Density-matrix bounds for H₂CCPH as the orbital space grows

The model geometry is Cs, with these bond lengths in Å: C1–C2 1.31; C2–P 1.64; C1–H1, C1–H2 1.09; P–H3 1.39. Angles: C1–C2–P 180°, H1–C1–C2 121°, H3–P–C2 99°. Dihedral: H1–C1–P–H3 −92°. H(M) is the Coulomb Hamiltonian of 10 electrons in the 5 highest filled orbitals of restricted Hartree–Fock/def2-SVP and the first M − 5 of their MP2 natural virtual orbitals, with 10 inner orbitals (9 a′, 1 a″) kept full. This finite model is defined by its integrals in double precision, and its lower bounds say nothing about the continuum.

Orbitals (Cs labels; main atomic weights; outer means beyond the valence shells):
1 (a″): σ(C–H); C1 2p 54%, H1/H2 1s 36%
2 (a′): σ(C–C, C–P, P–H); P 3p 33%, H3 1s 26%, C2 2p 22%
3 (a′): π(C1–C2, C2–P); C2 2p 33%, P 3p 33%, C1 2p 19%
4 (a′): mixed; C1 2p 32%, P 3p 29%, C2 2p 18%
5 (a″): π(C2–P); P 3p 55%, C2 2p 37%
6 (a″): π*(C2–P); C2 2p 52%, P 3p 44%
7 (a′): π*(C1–C2); C1 2p 47%, C2 2p 45%
8 (a′): σ*(C2–P); P 3p 55%, C2 2p 15%
9 (a′): σ*(P–H3); P 3p 28%, H3 1s 24%, non-valence 29%
10 (a″): σ*(C–H); H1/H2 1s 49%, C1 2p 36%, non-valence 14%
11 (a′): outer

E(M) is its lowest singlet eigenvalue, in millihartree (mEh) from the Hartree–Fock determinant Φ, at −417.9761 hartree. How tight are the lower bounds at M = 6, 7, 8, 9, 10 and 11, and does a bound for one space hold in the next?

Energy bounds are rounded outwards (lower ones down, upper ones up), and the tabulated MP2, CCSD and CCSD(T) energies towards E. The gaps and percentages that follow come from the printed numbers, and are rounded up where marked ≤.

⟨H⟩ is linear in the one- and two-electron density matrices (the moments), so its minimum under conditions that every state obeys is a lower bound, here certified in interval arithmetic. The minimizing moments are called the optimum. With annihilators a, occupations n = a†a and their total N, ⟨B†B⟩ ≥ 0 for any linear combination B of monomials aa (D), a†a† (Q) or a†a (G). For aaa (T1) or a†aa (T2), the three-electron terms cancel in ⟨B†B + BB†⟩ ≥ 0. The moments are spin-invariant, and obey the sum rules ⟨X(N − 10)⟩ = ⟨XS_z⟩ = 0 for X = 1 or a†a.

The MP2 occupations of orbitals 6 to 11 are 0.048, 0.038, 0.020, 0.013, 0.0099, 0.0092. Full CI gives the trial states Ψ, which are numerically exact.
M | determinants | totally symmetric singlet functions | distinct moments | E ≤
6 | C(6,5)² = 36 | 12 | 201 | −24.9078
7 | C(7,5)² = 441 | 104 | 353 | −55.4630
8 | C(8,5)² = 3,136 | 606 | 583 | −73.773
9 | C(9,5)² = 15,876 | 2,688 | 918 | −86.49
10 | C(10,5)² = 63,504 | 9,772 | 1,358 | −96.65
11 | C(11,5)² = 213,444 | 30,632 | 1,969 | −108.55

Lower bounds, each with its gap over the correlation energy −E(M) and its seconds (– was not run):
M | DQ | DQG | DQG+T1 | DQG+T1+T2
6 | −24.9079 (≤ 0.00041%, 0.03) | −24.9079 (≤ 0.00041%, 0.06) | −24.9079 (≤ 0.00041%, 0.1) | −24.9079 (≤ 0.00041%, 0.5)
7 | −110.0 (98%, 0.06) | −57.445 (3.6%, 0.1) | −56.528 (1.9%, 0.3) | −55.5383 (0.14%, 1.6)
8 | −307 (316%, 0.2) | −80.67 (9.3%, 0.3) | −76.69 (4.0%, 0.6) | −74.044 (0.37%, 5.1)
9 | −602 (596%, 0.3) | −102.84 (19%, 0.6) | −92.08 (6.5%, 1.7) | –
10 | −1304 (1249%, 1) | −120.1 (24%, 1.6) | −105.02 (8.7%, 3.8) | –
11 | −1507 (1288%, 6.1) | −134.4 (24%, 3.4) | −120.28 (11%, 19) | –
At M = 6 there are only two holes, for which Q is exact.

At M = 7 (moments are uncertified), the DQG optimum violates T1, for example on orbitals 3 [π(C1–C2, C2–P)], 4 [mixed], 5 [π(C2–P)], 6 [π*(C2–P)] and 7 [π*(C1–C2)]. Take B₁ = a₅↓a₄↑a₃↑, B₂ = a₇↓a₇↑a₅↑, B₃ = a₇↑a₆↓a₄↑ and B₄ = a₇↑a₆↓a₃↑, with {B₁†, B₂} = 0 (braces are anticommutators).
rounded mean of | Ψ | DQG
{B₁†, B₁} = n₃↑n₄↑n₅↓ + (1−n₃↑)(1−n₄↑)(1−n₅↓) = 1 − n₃↑ − n₄↑ − n₅↓ + n₃↑n₄↑ + n₃↑n₅↓ + n₄↑n₅↓ | 0.9277 | 0.9277
{B₂†, B₂} = n₅↑n₇↑n₇↓ + (1−n₅↑)(1−n₇↑)(1−n₇↓) | 0.0649 | 0.0649
{B₃†, B₃} = n₄↑n₆↓n₇↑ + (1−n₄↑)(1−n₆↓)(1−n₇↑) | 0.0032 | 0.0045
{B₄†, B₄} = n₃↑n₆↓n₇↑ + (1−n₃↑)(1−n₆↓)(1−n₇↑) | 0.0021 | 0.0036
{B₁†, B₃} = −[n₄↑ + (1−n₄↑)]a†₃↑a†₅↓a₇↑a₆↓ = −a†₃↑a†₅↓a₇↑a₆↓ | 0.0354 | 0.0437
{B₁†, B₄} = [n₃↑ + (1−n₃↑)]a†₄↑a†₅↓a₇↑a₆↓ = a†₄↑a†₅↓a₇↑a₆↓ | 0.0092 | 0.0030
{B₂†, B₃} = −[n₇↑ + (1−n₇↑)]a†₅↑a†₇↓a₆↓a₄↑ = −a†₅↑a†₇↓a₆↓a₄↑ | −0.0042 | −0.0093
{B₂†, B₄} = −[n₇↑ + (1−n₇↑)]a†₅↑a†₇↓a₆↓a₃↑ = −a†₅↑a†₇↓a₆↓a₃↑ | −0.0056 | −0.0099
{B₃†, B₄} = [n₆↓n₇↑ − (1−n₆↓)(1−n₇↑)]a†₄↑a₃↑ = −(1 − n₆↓ − n₇↑)a†₄↑a₃↑ | −0.0005 | −0.0016
For B = B₁ − 3B₂ − 12B₃ − 10B₄, the last column gives ⟨B†B + BB†⟩ = 0.9277 + 9×0.0649 + 144×0.0045 + 100×0.0036 − 24×0.0437 − 20×0.0030 − 72×0.0093 − 60×0.0099 − 240×0.0016 = −0.2366, against 0.3906 in Ψ. Alone, this 4×4 block gives E ≥ −57.383, closing 3.1% of the gap.

At M = 7, the DQG optimum violates T2, for example on orbitals 3 [π(C1–C2, C2–P)], 4 [mixed], 5 [π(C2–P)], 6 [π*(C2–P)] and 7 [π*(C1–C2)]. Take B₁ = a†₆↓a₇↓a₇↑, B₂ = a†₅↑a₇↑a₃↑ and B₃ = a†₅↑a₇↑a₄↑.
rounded mean of | Ψ | DQG
{B₁†, B₁} = (1−n₆↓)n₇↑n₇↓ + n₆↓(1−n₇↑)(1−n₇↓) = n₆↓ − n₆↓n₇↑ − n₆↓n₇↓ + n₇↑n₇↓ | 0.0683 | 0.0646
{B₂†, B₂} = n₃↑(1−n₅↑)n₇↑ + (1−n₃↑)n₅↑(1−n₇↑) | 0.0029 | 0.0037
{B₃†, B₃} = n₄↑(1−n₅↑)n₇↑ + (1−n₄↑)n₅↑(1−n₇↑) | 0.0025 | 0.0021
{B₁†, B₂} = −[n₇↑ + (1−n₇↑)]a†₅↑a†₇↓a₆↓a₃↑ = −a†₅↑a†₇↓a₆↓a₃↑ | −0.0056 | −0.0099
{B₁†, B₃} = −[n₇↑ + (1−n₇↑)]a†₅↑a†₇↓a₆↓a₄↑ = −a†₅↑a†₇↓a₆↓a₄↑ | −0.0042 | −0.0093
{B₂†, B₃} = [(1−n₅↑)n₇↑ − n₅↑(1−n₇↑)]a†₃↑a₄↑ = −(n₅↑ − n₇↑)a†₃↑a₄↑ | −0.0009 | −0.0016
For B = B₁ + 2B₂ + 3B₃, the last column gives ⟨B†B + BB†⟩ = 0.0646 + 4×0.0037 + 9×0.0021 − 4×0.0099 − 6×0.0093 − 12×0.0016 = −0.0163, against 0.0440 in Ψ. Alone, this 3×3 block gives E ≥ −57.295, closing 7.6% of the gap.

At M = 8, the DQG optimum violates T1, for example on orbitals 3 [π(C1–C2, C2–P)], 4 [mixed], 5 [π(C2–P)], 6 [π*(C2–P)] and 7 [π*(C1–C2)]. Take B₁ = a₇↓a₇↑a₅↑, B₂ = a₇↑a₆↓a₄↑ and B₃ = a₇↑a₆↓a₃↑.
rounded mean of | Ψ | DQG
{B₁†, B₁} = n₅↑n₇↑n₇↓ + (1−n₅↑)(1−n₇↑)(1−n₇↓) = 1 − n₅↑ − n₇↑ − n₇↓ + n₅↑n₇↑ + n₅↑n₇↓ + n₇↑n₇↓ | 0.0626 | 0.0627
{B₂†, B₂} = n₄↑n₆↓n₇↑ + (1−n₄↑)(1−n₆↓)(1−n₇↑) | 0.0053 | 0.0078
{B₃†, B₃} = n₃↑n₆↓n₇↑ + (1−n₃↑)(1−n₆↓)(1−n₇↑) | 0.0038 | 0.0039
{B₁†, B₂} = −[n₇↑ + (1−n₇↑)]a†₅↑a†₇↓a₆↓a₄↑ = −a†₅↑a†₇↓a₆↓a₄↑ | −0.0043 | −0.0078
{B₁†, B₃} = −[n₇↑ + (1−n₇↑)]a†₅↑a†₇↓a₆↓a₃↑ = −a†₅↑a†₇↓a₆↓a₃↑ | −0.0050 | −0.0123
{B₂†, B₃} = [n₆↓n₇↑ − (1−n₆↓)(1−n₇↑)]a†₄↑a₃↑ = −(1 − n₆↓ − n₇↑)a†₄↑a₃↑ | −0.0021 | −0.0029
For B = B₁ + 2B₂ + 3B₃, the last column gives ⟨B†B + BB†⟩ = 0.0627 + 4×0.0078 + 9×0.0039 − 4×0.0078 − 6×0.0123 − 12×0.0029 = −0.0108, against 0.0456 in Ψ. Alone, this 3×3 block gains next to nothing.

At M = 8, the DQG optimum violates T2, for example on orbitals 3 [π(C1–C2, C2–P)], 5 [π(C2–P)], 6 [π*(C2–P)] and 7 [π*(C1–C2)]. Take B₁ = a†₇↓a₆↑a₃↑, B₂ = a†₇↓a₇↑a₅↑ and B₃ = a†₆↓a₆↑a₅↑.
rounded mean of | Ψ | DQG
{B₁†, B₁} = n₃↑n₆↑(1−n₇↓) + (1−n₃↑)(1−n₆↑)n₇↓ = n₇↓ + n₃↑n₆↑ − n₃↑n₇↓ − n₆↑n₇↓ | 0.0469 | 0.0463
{B₂†, B₂} = n₅↑n₇↑(1−n₇↓) + (1−n₅↑)(1−n₇↑)n₇↓ | 0.0059 | 0.0061
{B₃†, B₃} = n₅↑n₆↑(1−n₆↓) + (1−n₅↑)(1−n₆↑)n₆↓ | 0.0025 | 0.0030
{B₁†, B₂} = [(1−n₇↓) + n₇↓]a†₃↑a†₆↑a₇↑a₅↑ = a†₃↑a†₆↑a₇↑a₅↑ | 0.0097 | 0.0149
{B₁†, B₃} = −[n₆↑ + (1−n₆↑)]a†₃↑a†₆↓a₇↓a₅↑ = −a†₃↑a†₆↓a₇↓a₅↑ | −0.0050 | −0.0123
{B₂†, B₃} = [n₅↑ + (1−n₅↑)]a†₆↓a†₇↑a₇↓a₆↑ = a†₆↓a†₇↑a₇↓a₆↑ | −0.0013 | −0.0021
For B = B₁ − B₂ + 2B₃, the last column gives ⟨B†B + BB†⟩ = 0.0463 + 0.0061 + 4×0.0030 − 2×0.0149 − 4×0.0123 + 4×0.0021 = −0.0062, against 0.0286 in Ψ. Alone, this 3×3 block gives E ≥ −80.65, closing 0.3% of the gap.

The best bounds enclose the fall in E at each step. The last two columns name the first trial state that lies below the smaller space's lower bound.
step | at least | at most | undercuts DQG | undercuts DQ
6 → 7 | −24.9079 − (−55.4630) = 30.5551 | −24.9078 − (−55.5383) = 30.6305 | M = 7 | M = 7
7 → 8 | −55.5383 − (−73.773) = 18.2347 | −55.4630 − (−74.044) = 18.581 | M = 8 | none here
8 → 9 | −74.044 − (−86.49) = 12.446 | −73.773 − (−92.08) = 18.307 | M = 9 | none here
9 → 10 | −92.08 − (−96.65) = 4.57 | −86.49 − (−105.02) = 18.53 | M = 11 | none here
10 → 11 | −105.02 − (−108.55) = 3.53 | −96.65 − (−120.28) = 23.63 | none here | none here
So a bound does not carry over: the best one for M = 6, 7, 8, 9 or 10 is provably false in the next space.

Floating-point approximations, and the side of E(M) on which the bounds put them:
M | MP2 | CCSD | CCSD(T)
6 | −13.6 above | −24.9079 undecided | −24.9079 undecided
7 | −34.0 above | −54.89 above | −55.25 above
8 | −52.4 above | −72.86 above | −73.39 above
9 | −63.4 above | −85.32 above | −86.01 above
10 | −72.5 above | −95.33 above | −96.15 above
11 | −85.0 above | −106.76 above | −107.94 above
With all 46 virtual orbitals, MP2 gives −193.6.